Lower bounds from spin-reflection positivity for a complete bipartite graph of 4 and 5 sites in the attractive Hubbard model

The nine sites have one orbital each, and the 20 bonds are 4–5, 1–5, 1–6, 1–7, 1–8, 1–9, 2–5, 2–6, 2–7, 2–8, 2–9, 3–5, 3–6, 3–7, 3–8, 3–9, 4–6, 4–7, 4–8 and 4–9. The Hamiltonian is H = −t Σ hᵢⱼ + U Σ nᵢ↑nᵢ↓, where hᵢⱼ = Σσ (c†ᵢσ cⱼσ + h.c.) hops along a bond. Here t = 1 and U = −1, so energies are in units of t.

E(N) is the lowest energy of this finite lattice model with N electrons. We certify E(8) and its even neighbours.

Bounds are rounded outwards (lower ones down, upper ones up), unless marked ≈. Differences and percentages come from the printed numbers.

Every multiplet of 8 electrons has a state with four of each spin. Its amplitudes form a 126×126 matrix W, indexed by the up and down occupations a and b. H acts as L(W) = TW + WT + D∘W, where T is the one-body operator for four spinless fermions, ∘ multiplies entries and D(a, b) = −a·b. So D is minus a Gram matrix.

Replacing a Hermitian W by |W| can't raise that term and changes no other, so some lowest state has W₀ ⪰ 0 (Lieb). If W ≻ 0 and L(W) ⪰ eW, then E(8) tr(W₀W) = tr(W₀L(W)) ≥ e tr(W₀W). This matrix form of Barta's bound needs only 126×126 factorizations for 15,876 amplitudes. The one-electron levels are ±4.472 and 0 (seven times). W = 1 has L(W) = 2T − 4, so the lowest four give e ≈ 2×(−4.472) − 4 = −12.944. The best determinant found gives −12.09114 and a converged Lanczos vector −12.10781. Errors below are measured from the latter, as shares of the correlation energy between the two, 0.01667.

The matrix exp(−βT) is a number-projected BCS state, and multiplying its entries by exp(−gD), a Gutzwiller factor, keeps it positive. With tr W² = 1 and δ = 10⁻⁷ added to the diagonal, the largest e and the Rayleigh quotient bracket E(8) (a dash is below −100):

β | g = 0 | g = 0.05 | g = 0.1 | g = 0.2 | g = 0.3
0.3 | [−12.32, −11.49] | [−12.31, −11.36] | [−12.33, −11.21] | [−12.39, −10.8] | [−12.46, −10.5]
0.5 | [−14.7, −12.059] | [−12.32, −12.017] | [−12.205, −11.95] | [−12.35, −11.78] | [−12.52, −11.54]
0.7 | [−72, −12.097] | [−13.7, −12.1000] | [−12.161, −12.082] | [−12.40, −11.98] | [−12.64, −11.81]
1.5 | [–, −12.058] | [−23, −12.091] | [−13.3, −12.1038] | [−12.47, −12.066] | [−12.79, −11.94]
3 | [–, −12.056] | [−24, −12.090] | [−13.6, −12.1036] | [−12.47, −12.067] | [−12.80, −11.95]
10 | [–, −12.056] | [−24, −12.090] | [−13.6, −12.1036] | [−12.47, −12.067] | [−12.80, −11.95]

The best lower bound here, at β = 0.7 and g = 0.1, errs by 319%, and the best upper bound, at β = 1.5 and g = 0.1, by 24%. The latter state's own lower bound is worse than that of W = 1. Lanczos vectors grown from W = 1 needn't be positive, so δ is tuned for their lower bounds.

steps | least eigenvalue of W | δ | E(8) ≥ | error | E(8) ≤ | error
4 | 0.001 | 0.001 | −12.136 | 169% | −12.1044 | 20%
8 | 0.001 | 0.001 | −12.1163 | 51% | −12.10684 | 5.8%
12 | 0.001 | 10⁻⁴ | −12.1113 | 21% | −12.10748 | 2.0%

After 21 Lanczos steps, W's eigenvalues begin 0.632, 0.158, 0.158, 0.158 and 0.158. With δ = 10⁻⁷ it proves −12.10782 ≤ E(8) ≤ −12.10781, in 0.03 s. Other sectors go the same way.

N | size of W | free electrons | E(N) ≥ | E(N) ≤ | E(N) − E(N − 2)
2 | 9 | −8.944 | −9.0682 | −9.0681 | –
4 | 36 | −8.944 | −10.0868 | −10.0867 | [−1.0187, −1.0185]
6 | 84 | −8.944 | −11.1000 | −11.0999 | [−1.0133, −1.0131]
8 | 126 | −8.944 | −12.1079 | −12.1078 | [−1.0080, −1.0078]
10 | 126 | −8.944 | −13.1079 | −13.1078 | [−1.0001, −0.9999]
12 | 84 | −8.944 | −14.1000 | −14.0999 | [−0.9922, −0.9920]

So at N = 8 the next pair costs 0.0077 to 0.0081 more than the last, against 0.000 for free electrons.